Densest packings on the layered tetragonal lattice that avoid given separations

The infinite layered tetragonal lattice consists of the integer points (x, y, z), with metric R² = 2x² + 2y² + 3z². Each site has an occupation n = 0 or 1. Pairs fall into symmetry classes, and no two particles may form a pair of an excluded class.

class | R² | example | pairs per site
1 | 2 | (0,0,0) to (1,0,0) | 2
2 | 3 | (0,0,0) to (0,0,1) | 1
3 | 4 | (0,0,0) to (1,1,0) | 2
4 | 5 | (0,0,0) to (1,0,1) | 4
6 | 8 | (0,0,0) to (2,0,0) | 2
7 | 10 | (0,0,0) to (2,1,0) | 4

Bound the greatest density θ of this hard-core gas, over all configurations, when the excluded classes are {1, 3, 4}, {1, 2, 3, 4, 6} or {1, 2, 3, 4, 6, 7}.

An inequality that holds in every state of a small cluster can be averaged over all the cluster's symmetry images. That makes it a linear constraint on θ = ⟨n⟩ in any configuration, periodic or not. Below, a, b, c, … are the values on a cluster's sites, in order, and brackets give the classes of their pairs.

Excluding {1, 3, 4}.
On the pair a (0,0,0), b (1,0,0) [excluded], ⟨(1−a)(1−b)⟩ = 1 − 2θ ≥ 0. Hence θ ≤ 1/2.
On the right triangle a (0,0,0), b (1,0,0), c (0,1,0) [all pairs excluded], only one particle fits, so 1 − 3θ ≥ 0. Hence θ ≤ 1/3.
On the square a (0,0,0), b (1,0,0), c (0,1,0), d (1,1,0) [all pairs excluded], only one particle fits, so 1 − 4θ ≥ 0. Hence θ ≤ 1/4.
With particles only at (0,0,0), with periods (1,1,1), (1,−1,1), (−1,1,1) (4-site cell, space group I4/mmm), θ = 1/4 is attained.

Excluding {1, 2, 3, 4, 6}.
On a (0,−1,0), b (−1,0,0), c (0,0,0), d (1,0,0), e (0,1,0), f (0,0,1) [all pairs excluded], only one particle fits, so 1 − 6θ ≥ 0. Hence θ ≤ 1/6.
With particles only where x + 2y + 3z ≡ 0 mod 6 (6-site cell, space group C2/m), θ = 1/6 is attained.

Excluding {1, 2, 3, 4, 6, 7}.
On a (0,−1,0), b (1,−1,0), c (−1,0,0), d (0,0,0), e (1,0,0), f (2,0,0), g (−1,1,0), k (0,1,0), l (1,1,0), m (2,1,0), o (0,2,0), p (1,2,0), add these lines, whose means follow the arrows:
  −(a + b + c + f + g + m + o + p) − 2(d + e + k + l) → −16θ
Over 25 allowed states the least sum is −2, so 1 − 8θ ≥ 0. Hence θ ≤ 1/8.
With particles only at (0,0,0), with periods (2,0,1), (0,2,1), (0,2,−1) (8-site cell, space group I4/mmm), θ = 1/8 is attained.

excluded classes | sites in the largest cluster that the bound uses | upper bound | packing's density | gap relative to that density
{1, 3, 4} | 4 | 1/4 | 1/4 | 0
{1, 2, 3, 4, 6} | 6 | 1/6 | 1/6 | 0
{1, 2, 3, 4, 6, 7} | 12 | 1/8 | 1/8 | 0